Testing six moments of three qubits

X, Y, Z are Pauli matrices. Does any state have these means?
  (a) ⟨X₃⟩ = −0.8, ⟨Z₁⟩ = 0.2, ⟨X₁Z₂⟩ = −0.8, ⟨X₁Z₃⟩ = 0.5, ⟨Y₁Y₃⟩ = 0.4, ⟨Z₁Z₂Z₃⟩ = −0.3
  (b) ⟨X₃⟩ = −0.2, ⟨Z₁⟩ = −0.5, ⟨X₁Z₂⟩ = −0.3, ⟨X₁Z₃⟩ = −0.8, ⟨Y₁Y₃⟩ = −0.7, ⟨Z₁Z₂Z₃⟩ = 0.3
  (c) ⟨X₃⟩ = 0.2, ⟨Z₁⟩ = −0.7, ⟨X₁Z₂⟩ = −0.4, ⟨X₁Z₃⟩ = 0.6, ⟨Y₁Y₃⟩ = −0.4, ⟨Z₁Z₂Z₃⟩ = 0.8
  (d) ⟨X₃⟩ = −0.1, ⟨Z₁⟩ = −0.1, ⟨X₁Z₂⟩ = 0.5, ⟨X₁Z₃⟩ = 0.7, ⟨Y₁Y₃⟩ = 0.3, ⟨Z₁Z₂Z₃⟩ = −0.5

(a) For A = x₁·Z₁X₂ + x₂·iX₁Y₂ + x₃·Y₁Y₂ + x₄·iY₂Z₃ + x₅·Y₂Y₃ with real x, every state has ⟨A†A⟩ = xᵀMx ≥ 0. Here Mᵢⱼ is the real part of ⟨Oᵢ†Oⱼ⟩, for the operators O in A:
  M₁₁ = 1; M₁₂ = 0; M₁₃ = ⟨X₁Z₂⟩; M₁₄ = −⟨Z₁Z₂Z₃⟩; M₁₅ = 0
  M₂₂ = 1; M₂₃ = ⟨Z₁⟩; M₂₄ = ⟨X₁Z₃⟩; M₂₅ = 0
  M₃₃ = 1; M₃₄ = 0; M₃₅ = ⟨Y₁Y₃⟩
  M₄₄ = 1; M₄₅ = −⟨X₃⟩
  M₅₅ = 1
With the given numbers, M = [[1, 0, −0.8, 0.3, 0], [0, 1, 0.2, 0.5, 0], [−0.8, 0.2, 1, 0, 0.4], [0.3, 0.5, 0, 1, 0.8], [0, 0, 0.4, 0.8, 1]]. No principal 2 × 2 minor is negative. Completing squares,
  10xᵀMx = (2/5)(2x₃ + 4x₄ + 5x₅)² + (1/10)(10x₁ − 8x₃ + 3x₄)² + (2/25)(5x₂ + 5x₃ − 2x₄)² + (1/200)(40x₂ + 29x₄)² − (73/40)x₄².

The squared forms are independent, so a negative coefficient makes xᵀMx negative for some x, and no state has these means. For example, A = iX₁Y₂ − Y₁Y₂ − 2iY₂Z₃ + 2Y₂Y₃ demands 10 − 2⟨Z₁⟩ − 4⟨X₁Z₃⟩ − 4⟨Y₁Y₃⟩ + 8⟨X₃⟩ ≥ 0, but 10 − 2·0.2 − 4·0.5 − 4·0.4 + 8·(−0.8) = −0.4.

(b) With the given numbers, M = [[1, 0, −0.3, −0.3, 0], [0, 1, −0.5, −0.8, 0], [−0.3, −0.5, 1, 0, −0.7], [−0.3, −0.8, 0, 1, 0.2], [0, 0, −0.7, 0.2, 1]]. Completing squares,
  10xᵀMx = (1/10)(10x₁ − 3x₃ − 3x₄)² + (1/10)(10x₂ − 5x₃ − 8x₄)² + (1/10)(−7x₃ + 2x₄ + 10x₅)² + (1/170)(17x₃ − 35x₄)² − (417/85)x₄².

No state has these means: A = Z₁X₂ + 2iX₁Y₂ + 2Y₁Y₂ + 2iY₂Z₃ + Y₂Y₃ demands 14 + 4⟨X₁Z₂⟩ − 4⟨Z₁Z₂Z₃⟩ + 8⟨Z₁⟩ + 8⟨X₁Z₃⟩ + 4⟨Y₁Y₃⟩ − 4⟨X₃⟩ ≥ 0, but 14 + 4·(−0.3) − 4·0.3 + 8·(−0.5) + 8·(−0.8) + 4·(−0.7) − 4·(−0.2) = −0.8.

(c) With the given numbers, M = [[1, 0, −0.4, −0.8, 0], [0, 1, −0.7, 0.6, 0], [−0.4, −0.7, 1, 0, −0.4], [−0.8, 0.6, 0, 1, −0.2], [0, 0, −0.4, −0.2, 1]]. Completing squares,
  10xᵀMx = (2/5)(5x₁ − 2x₃ − 4x₄)² + (2/5)(−2x₃ − x₄ + 5x₅)² + (1/20)(15x₂ − 10x₃ + 8x₄)² + (1/180)(5x₂ + 18x₃)² − (25/18)x₂².

No state has these means: A = 3Z₁X₂ − 2iX₁Y₂ + 4iY₂Z₃ + Y₂Y₃ demands 30 − 24⟨Z₁Z₂Z₃⟩ − 16⟨X₁Z₃⟩ − 8⟨X₃⟩ ≥ 0, but 30 − 24·0.8 − 16·0.6 − 8·0.2 = −0.4.

(d) With the given numbers, M = [[1, 0, 0.5, 0.5, 0], [0, 1, −0.1, 0.7, 0], [0.5, −0.1, 1, 0, 0.3], [0.5, 0.7, 0, 1, 0.1], [0, 0, 0.3, 0.1, 1]]. Completing squares,
  10xᵀMx = (5/2)(2x₁ + x₃ + x₄)² + (1/10)(10x₂ − x₃ + 7x₄)² + (1/10)(3x₃ + x₄ + 10x₅)² + (1/250)(−21x₃ + 25x₄)² + (592/125)x₃².

No square has a negative coefficient, which proves nothing by itself. But the means are those of 2|↑↑↑⟩ + |↑↑↓⟩ − 2|↑↓↑⟩ + 3|↓↑↑⟩ − |↓↑↓⟩ − |↓↓↓⟩ (with Z = 1 on ↑), of squared norm 20.